Bound states of a network with seven attractive vertices and one lead

The wires are AC, CD, CF, FH, HI, HJ, HK, IL, JL of length 1; AB, DE, EG, GI, GK of length 2. A half-infinite lead starts at I. A continuous ψ has the energy ∫ψ′² + Σαψ(vertex)², with α = −1 at L; α = −1/2 at A, B, E, F, G and J; α = 0 at H and I; α = 1 at K; α = 2 at C; α = 3 at D. Count the levels λ = −κ² below the continuum, and bound them.

Bounds on λ and κ are rounded outwards (lower ones down, upper ones up), and for the supersolution κ coth κℓ is rounded down and κ/sinh κℓ up. Percentages and factors come from the printed bounds, and are rounded up.

For given vertex values, named after the vertices, the least energy is approached with ψ linear on the wires and nearly constant on the leads:

A² + 5C² + 9D²/2 + E²/2 + 3F²/2 + G² + 4H² + 5I²/2 + 3J²/2 + 5K²/2 + L² − AB − 2AC − 2CD − 2CF − DE − EG − 2FH − GI − GK − 2HI − 2HJ − 2HK − 2IL − 2JL
= (A − B/2 − C)² − (1/4)(B + 2C)² + 5(C − D/5 − F/5)² + (43/10)(D − 5E/43 − 2F/43)² + (19/43)(E − F/19 − 43G/38)² + (49/38)(F − G/49 − 38H/49)² + (3/2)(J − 2H/3 − 2L/3)² + (5/2)(K − G/5 − 2H/5)² + (327/980)(G − 72H/109 − 490I/327)² + (658/327)(H − 435I/658 − 109L/329)² + (860/987)(I − 711L/430)² − (488/215)L².

With two negative squares, there are exactly two negative levels.

Cutting every wire at its midpoint lowers all levels, and forcing ψ = 0 at a vertex's neighbours raises the lowest. Either way, each attractive vertex is left at the centre of a star, whose κ solves one equation.

vertex | cut star | pinned star
A | κ[tanh(κ/2) + tanh(κ)] = 1/2, κ ≤ 0.602 | unbound: Σ1/ℓ = 3/2 ≥ 1/2
B | κ[tanh(κ)] = 1/2, κ ≤ 0.772 | unbound: Σ1/ℓ = 1/2 ≥ 1/2
E | κ[2 tanh(κ)] = 1/2, κ ≤ 0.522 | unbound: Σ1/ℓ = 1 ≥ 1/2
F, J | κ[2 tanh(κ/2)] = 1/2, κ ≤ 0.723 | unbound: Σ1/ℓ = 2 ≥ 1/2
G | κ[3 tanh(κ)] = 1/2, κ ≤ 0.42 | unbound: Σ1/ℓ = 3/2 ≥ 1/2
L | κ[2 tanh(κ/2)] = 1, κ ≤ 1.044 | unbound: Σ1/ℓ = 2 ≥ 1

So λ₁ ≥ −1.09. No pinned star binds, though the network does.

For given vertex values, the least energy plus κ²∫ψ² is a quadratic form. Its matrix Q has the diagonal α + κ×(leads) + Σκ coth κℓ and the off-diagonals −κ/sinh κℓ. At κ = 0.53, (κ coth κℓ, κ/sinh κℓ) is (1.091, 0.955) for ℓ = 1; (0.674, 0.418) for ℓ = 2. Rounded down and applied to (46, 111, 12, 3, 6, 16, 9, 16, 17, 32, 7, 40), Q gives

A: 1.265×46 − 0.418×111 − 0.955×12 = 0.332
B: 0.174×111 − 0.418×46 = 0.086
C: 5.273×12 − 0.955×(46 + 3 + 16) = 1.201
D: 4.765×3 − 0.955×12 − 0.418×6 = 0.327
E: 0.848×6 − 0.418×(3 + 9) = 0.072
F: 1.682×16 − 0.955×(12 + 16) = 0.172
G: 1.522×9 − 0.418×(6 + 17 + 7) = 1.158
H: 4.364×16 − 0.955×(16 + 17 + 32 + 7) = 1.064
I: 3.386×17 − 0.418×9 − 0.955×(16 + 40) = 0.32
J: 1.682×32 − 0.955×(16 + 40) = 0.344
K: 2.765×7 − 0.418×9 − 0.955×16 = 0.313
L: 1.182×40 − 0.955×(17 + 32) = 0.485

Such a positive vector with no negative row (a supersolution) makes Q positive semidefinite, so λ₁ ≥ −0.2809. In general Q has one negative pivot for each level below −κ². Take the pivots from A to L.

At κ = 0.524 they are 1.26, 0.032, 1.36, 4.09, 0.799, 0.893, 1.29, 3.34, 2.96, 1.38, 2.21, 0.016, and at 0.523 the negative one is L's −0.0049, so −0.2746 ≤ λ₁ ≤ −0.2735.
At κ = 0.488 they are 1.23, −0.00014, 811, 4.73, 0.760, 1.66, 1.21, 3.75, 2.90, 1.39, 2.22, 0.00086, and at 0.487 the negative ones are B's −0.0010 and L's −0.0018, so −0.23815 ≤ λ₂ ≤ −0.23716.

Against those upper bounds, κ² of the deepest cut stars overstates the binding energies by at most a factor of 4.0 and a factor of 2.6, and the supersolution, with κ set just above the numerical ground state's, overstates the first by at most 2.8%.